Sobolev-type inequalities for a three-term power-law potential in five dimensions

(a) A particle in five dimensions has H = −∇² + V with V = r²/2 + r − 4/r (ħ²/2m = 1). E₀ is its lowest energy with angular momentum ℓ = 1. Bound E₀ from below by integrals over the classically allowed region.
(b) As in (a), with V = r²/2 + 2r − 4/r.
(c) As in (a), with V = r²/2 + 9r − 4/r.

Bounds are rounded outwards (lower ones down, upper ones up), and integrals are rounded up. Gaps and percentages come from the rounded numbers as printed.

(a) Writing ψ = rYf(r), with Y a spherical harmonic, makes f a radial function in 7 dimensions, with ∇²f = f″ + 6f′/r and weight r⁶.

On the line, a well −v binds with energy at most κ², where κ^(2p − 1) = Cₚ∫vᵖ, C₁ = 1/2, C₂ = 3/16 and C₃ = 5/36 (Keller's sharp form of Sobolev's inequality). In the variable ln r, H ≥ μ says that the well r²(μ − V) binds with κ ≤ 5/2. V increases, so for μ = V(R) it is enough that Cₚ∫r^(2p − 1)(μ − V)ᵖ dr over (0, R) is at most (5/2)^(2p − 1).

With r = Rs, μ − V = a(1 − s²) + b(1 − s) + k(1/s − 1), where a = R²/2, b = R and k = 4/R. Let Iₚ = ∫r^(2p − 1)(μ − V)ᵖ over (0, R).

I₁ = R²(a/4 + b/6 + k/2) = R⁴/8 + R³/6 + 2R. At R = 1.6, with each term rounded up, that is at most 0.82 + 0.683 + 3.2 = 4.703, within the allowed 5, so E₀ ≥ (1/2)·1.6² + 1.6 − 4/1.6 = 19/50 = 0.38.

I₂ = R⁴(a²/24 + 11ab/210 + ak/10 + b²/60 + bk/15 + k²/12) = R⁸/96 + 11R⁷/420 + R⁶/60 + R⁵/5 + 4R⁴/15 + 4R²/3. At R = 2.55, with each term rounded up, that is at most 18.63 + 18.37 + 4.59 + 21.57 + 11.28 + 8.67 = 83.11, within the allowed 250/3, so E₀ ≥ (1/2)·2.55² + 2.55 − 4/2.55 > 4.23.

I₃ = R⁶(a³/120 + 71a²b/4620 + 11a²k/420 + ab²/105 + abk/30 + 9ak²/280 + b³/504 + 3b²k/280 + 3bk²/140 + k³/60) = R¹²/960 + 71R¹¹/18480 + R¹⁰/210 + 71R⁹/2520 + R⁸/15 + 3R⁷/70 + 9R⁶/35 + 12R⁵/35 + 16R³/15. At R = 2.57, with each term rounded up, that is at most 86.5 + 124.2 + 59.9 + 137.9 + 126.9 + 31.8 + 74.1 + 38.5 + 18.2 = 698, within the allowed 5625/8, so E₀ ≥ (1/2)·2.57² + 2.57 − 4/2.57 > 4.31.

Upper bound. The mean energy of any trial state is at least E₀. The state f = e^(−a²r²/2) has ⟨rⁿ⁺²⟩/⟨rⁿ⟩ = (n + 7)/(2a²) and ⟨r⟩ = 16/(5√π·a), and kinetic energy 7a²/2. So ⟨H⟩ = 7a²/2 + 7/(4a²) + 16/(5√π·a) − 64a/(15√π), which has a minimum near a = 1.04, and a = 1 gives E₀ ≤ 7/2 + 7/4 + 16/(5√π) − 64/(15√π) = 21/4 − 16/(15√π) < 4.65.

So 4.31 ≤ E₀ ≤ 4.65, a gap of 9.0% of the kinetic energy (3.78). Numerically (uncertified) E₀ ≈ 4.605. On the same scale the lower bounds 0.38, 4.23 and 4.31 miss it by 112%, 9.9% and 7.8%, and the upper by 1.2%.

(b) With r = Rs, μ − V = a(1 − s²) + b(1 − s) + k(1/s − 1), where a = R²/2, b = 2R and k = 4/R.

I₁ = R²(a/4 + b/6 + k/2) = R⁴/8 + R³/3 + 2R. At R = 1.5, with each term rounded up, that is at most 0.633 + 1.125 + 3 = 4.758, within the allowed 5, so E₀ ≥ (1/2)·1.5² + 2·1.5 − 4/1.5 = 35/24 > 1.458.

I₂ = R⁴(a²/24 + 11ab/210 + ak/10 + b²/60 + bk/15 + k²/12) = R⁸/96 + 11R⁷/210 + R⁶/15 + R⁵/5 + 8R⁴/15 + 4R²/3. At R = 2.36, with each term rounded up, that is at most 10.03 + 21.36 + 11.52 + 14.65 + 16.55 + 7.43 = 81.54, within the allowed 250/3, so E₀ ≥ (1/2)·2.36² + 2·2.36 − 4/2.36 > 5.809.

I₃ = R⁶(a³/120 + 71a²b/4620 + 11a²k/420 + ab²/105 + abk/30 + 9ak²/280 + b³/504 + 3b²k/280 + 3bk²/140 + k³/60) = R¹²/960 + 71R¹¹/9240 + 2R¹⁰/105 + 53R⁹/1260 + 2R⁸/15 + 6R⁷/35 + 9R⁶/35 + 24R⁵/35 + 16R³/15. At R = 2.38, with each term rounded up, that is at most 34.5 + 106.7 + 111.1 + 103.1 + 137.3 + 74.2 + 46.8 + 52.4 + 14.4 = 680.5, within the allowed 5625/8, so E₀ ≥ (1/2)·2.38² + 2·2.38 − 4/2.38 > 5.911.

Upper bound. The state f = e^(−a²r²/2) has ⟨rⁿ⁺²⟩/⟨rⁿ⟩ = (n + 7)/(2a²) and ⟨r⟩ = 16/(5√π·a), and kinetic energy 7a²/2. So ⟨H⟩ = 7a²/2 + 7/(4a²) + 32/(5√π·a) − 64a/(15√π), which has a minimum near a = 1.12, and a = 9/8 gives E₀ ≤ 567/128 + 112/81 + 256/(45√π) − 24/(5√π) < 6.314.

So 5.911 ≤ E₀ ≤ 6.314, a gap of 9.2% of the kinetic energy (4.39). Numerically (uncertified) E₀ ≈ 6.2740. On the same scale the lower bounds 1.458, 5.809 and 5.911 miss it by 110%, 11% and 8.3%, and the upper by 0.91%.

(c) With r = Rs, μ − V = a(1 − s²) + b(1 − s) + k(1/s − 1), where a = R²/2, b = 9R and k = 4/R.

I₁ = R²(a/4 + b/6 + k/2) = R⁴/8 + 3R³/2 + 2R. At R = 1.1, with each term rounded up, that is at most 0.184 + 1.997 + 2.2 = 4.381, within the allowed 5, so E₀ ≥ (1/2)·1.1² + 9·1.1 − 4/1.1 = 15111/2200 > 6.86.

I₂ = R⁴(a²/24 + 11ab/210 + ak/10 + b²/60 + bk/15 + k²/12) = R⁸/96 + 33R⁷/140 + 27R⁶/20 + R⁵/5 + 12R⁴/5 + 4R²/3. At R = 1.75, with each term rounded up, that is at most 0.92 + 11.85 + 38.78 + 3.29 + 22.51 + 4.09 = 81.44, within the allowed 250/3, so E₀ ≥ (1/2)·1.75² + 9·1.75 − 4/1.75 = 3359/224 > 14.99.

I₃ = R⁶(a³/120 + 71a²b/4620 + 11a²k/420 + ab²/105 + abk/30 + 9ak²/280 + b³/504 + 3b²k/280 + 3bk²/140 + k³/60) = R¹²/960 + 213R¹¹/6160 + 27R¹⁰/70 + 1237R⁹/840 + 3R⁸/5 + 243R⁷/70 + 9R⁶/35 + 108R⁵/35 + 16R³/15. At R = 1.77, with each term rounded up, that is at most 1 + 18.5 + 116.5 + 251.2 + 57.9 + 189 + 8 + 53.7 + 6 = 701.8, within the allowed 5625/8, so E₀ ≥ (1/2)·1.77² + 9·1.77 − 4/1.77 > 15.23.

Upper bound. The state f = e^(−a²r²/2) has ⟨rⁿ⁺²⟩/⟨rⁿ⟩ = (n + 7)/(2a²) and ⟨r⟩ = 16/(5√π·a), and kinetic energy 7a²/2. So ⟨H⟩ = 7a²/2 + 7/(4a²) + 144/(5√π·a) − 64a/(15√π), which has a minimum near a = 1.51, and a = 3/2 gives E₀ ≤ 63/8 + 7/9 + 96/(5√π) − 32/(5√π) < 15.88.

So 15.23 ≤ E₀ ≤ 15.88, a gap of 8.1% of the kinetic energy (7.99). Numerically (uncertified) E₀ ≈ 15.798. On the same scale the lower bounds 6.86, 14.99 and 15.23 miss it by 112%, 10% and 7.1%, and the upper by 1.0%.